A moment bootstrap for the infinite-U Hubbard model on the sawtooth chain at n = 3/8

Spin-½ electrons move on an infinite one-dimensional lattice with sites A and B in each cell, and the operators c are projected so that no site is doubly occupied. Each cell's bonds, with the far end's cell offset in brackets, are of two types:
  α (base): A–A(1), with t = 1
  β (teeth): A–B, B–A(1), with t = 2
Coordination numbers are 4 for A, and 2 for B.

  H = −Σ_bonds t T_ij,

with T_ij = Σ_σ (c†_iσ c_jσ + h.c.) and n_i = n_i↑ + n_i↓. There are n = 3/8 electrons per site, or 3/4 per cell, and e is the ground-state energy per site. Which families of operators raise the lower bound on e most?

Bounds on e are rounded outwards (lower ones down, upper ones up). Gaps and percentages come from the rounded bounds.

For any operators O_a, the matrix ⟨O_a† O_b⟩ is positive semidefinite. The expectation values (moments) of a ground state averaged over the symmetries of H obey this. So the least energy of all symmetric moments that do, and that have the given density, is a lower bound, which a sum of squares certifies. Sites are named by position, so B1 is site B of cell 1. The equations of motion
  [c↑(A1), H] = −[c↑(A0) + c↑(A2)] − 2 [c↑(B0) + c↑(B1)] + 0.5 n(A1) [c↑(A0) + c↑(A2)] − (S(A1)·σ [c(A0) + c(A2)])↑ + n(A1) [c↑(B0) + c↑(B1)] − 2(S(A1)·σ [c(B0) + c(B1)])↑,
  [c↑(B0), H] = −2 [c↑(A0) + c↑(A1)] + n(B0) [c↑(A0) + c↑(A1)] − 2(S(B0)·σ [c(A0) + c(A1)])↑
suggest which O to try, with S_i the spin at i and σ the Pauli matrices.

Positive density matrices on single bonds, kept throughout, give e ≥ −1.9212. At that optimum the amplitudes g = ⟨c†_i↑ c_j↑⟩ around site A have Σg² = 2 × 0.233² + 2 × 0.182² ≈ 0.175, within Pauli's limit ⟨n↑⟩(1 − ⟨n↑⟩) = 0.233 × 0.767 ≈ 0.179. Operators are taken from windows: those of radius 0 to 6, counted in bonds, around the site A0 hold 1, 5, 9, 13, 17, 21 and 25 sites. Taking as O every c_i and c†_i in the largest window gives −1.6568. That optimum has Σg² = 2 × 0.151² + 2 × 0.169² ≈ 0.103. The site is empty, spin up or spin down with probabilities 0.569, 0.2155 and 0.2155, and Cauchy–Schwarz limits Σg² to 0.569 × 0.2155 ≈ 0.123. With windows of radius 0, 1, 2, 3, 5 and 6 this bound is −1.9212, −1.7781, −1.6949, −1.6729, −1.6595 and −1.6568.

Upper bounds come from trial states. Uncorrelated sites, filled at random, have energy 0. A Fermi sea with one fixed spin direction on each site (a net spin of 0.19 per site) gives e ≤ −1.3109. Matrix-product states of bond dimension 16, 40 and 100 give e ≤ −1.3675, −1.3700 and −1.3704. A gap is the distance from a lower bound to −1.3704, relative to the energy 1.3704 gained over the uncorrelated sites.

Each round now tries every remaining family and keeps the best. One-site operators fill the window of radius 3, and the others that of radius 2, which has 12 bonds. Here a pair i, j is a bond; a triple i, j, k is any three connected sites; l is two bonds from i; ñ_i = n_i − 2/3. Adjoints and all spin components are included. The 5-site ρ is the density matrix of the sites A0 B0 A1 B1 A2. A ground state also has ⟨[H, O]⟩ = 0, which is tried for number-conserving O of low degree whose equation needs no new moments. Trials above a size limit were skipped. Each entry is the rise of the rounded lower bound, in percent of the distance 0.2864 from −1.6568 to the upper bound, and 0 stands for anything under 0.05.
family | new moments at first | round 1 | round 2 | round 3 | round 4 | round 5
{n_i, S_i, c†_i c_j} | 148 | 75.8 | kept | kept | kept | kept
c_i c_j | 40 | 8.7 | 1.5 | 0 | 0 | 0
ñ_i c_j | 145 | 50.9 | 1.2 | not tried | not tried | not tried
S_i c_j | 204 | 72.0 | 5.6 | not tried | not tried | not tried
S_i S_j | 53 | 0 | 4.8 | 0.2 | 0.7 | kept
c†_i c_j c_k | 1280 | 65.2 | 10.3 | kept | kept | kept
c_i c_j c_k | 258 | 0 | 0 | 1.1 | kept | kept
c†_i c_l | 81 | 0 | 6.2 | 0.4 | not tried | not tried
c_i c_l | 54 | 0 | 0.8 | 0 | 0 | not tried
ñ_i c_l | 177 | 5.6 | 0.2 | not tried | not tried | not tried
S_i c_l | 244 | 8.1 | 1.9 | not tried | not tried | not tried
5-site ρ | 314 | 63.9 | 9.5 | not tried | not tried | not tried
⟨[H, O]⟩ = 0 | 0 | no equations | 0.2 | 0.1 | 0.2 | 0.1
Once {n_i, S_i, c†_i c_j} is in, the gain from c†_i c_l grows from 0% to 6.2%. Once {n_i, S_i, c†_i c_j} is in, the gain from S_i S_j grows from 0% to 4.8%. Most of what S_i c_j offered in round 1 is also supplied by {n_i, S_i, c†_i c_j}. Most of what c†_i c_j c_k offered in round 1 is also supplied by {n_i, S_i, c†_i c_j}.

In the ladder each row adds to those above it. The last columns are some uncertified means at one optimum. Sums and limits use their unrounded values.
added | moments | largest matrix | seconds for this solve alone | lower bound | gap | T_ij on α | T_ij on β | S_i·S_j on α | S_i·S_j on β | Σg² | its Cauchy–Schwarz limit
bonds only | 8 | 2 | <0.1 | −1.9212 | 40% | 0.932 | 0.728 | 0.000 | 0.000 | 0.175 | 0.124
c_i | 41 | 25 | <0.1 | −1.6568 | 21% | 0.603 | 0.678 | −0.021 | −0.004 | 0.103 | 0.123
{n_i, S_i, c†_i c_j} | 189 | 38 | 0.1 | −1.4396 | 5.0% | 0.479 | 0.600 | −0.100 | −0.043 | 0.074 | 0.121
c†_i c_j c_k | 1397 | 121 | 7 | −1.4102 | 2.9% | 0.444 | 0.594 | −0.064 | −0.033 | 0.069 | 0.121
c_i c_j c_k | 1468 | 121 | 8 | −1.4070 | 2.7% | 0.442 | 0.593 | −0.063 | −0.034 | 0.068 | 0.121
S_i S_j | 1575 | 121 | 9 | −1.4050 | 2.5% | 0.441 | 0.592 | −0.065 | −0.033 | 0.068 | 0.121
⟨[H, O]⟩ = 0 | 1575 | 121 | 8 | −1.4046 | 2.5% | 0.441 | 0.592 | −0.064 | −0.034 | 0.068 | 0.121

From the bound −1.4046 after round 5, leaving out c†_i c_j c_k costs 0.0209; c_i costs 0.0182; {n_i, S_i, c†_i c_j} costs 0.0095; c_i c_j c_k costs 0.0046; S_i S_j costs 0.0019; ⟨[H, O]⟩ = 0 costs 0.0004.

The gap 0.0342 of the best bound splits among the terms of H by the difference of their uncertified means:
term | coefficient per site | mean in the bound | in the best trial state | part of the gap
T_ij on α bonds | −0.5 | 0.4413 | 0.4236 | 0.009
T_ij on β bonds | −2 | 0.5920 | 0.5793 | 0.025

Result: −1.4046 ≤ e ≤ −1.3704, a gap of 2.5%. The best mean-field energy found, −1.3109, is too high by 0.0595 to 0.0937.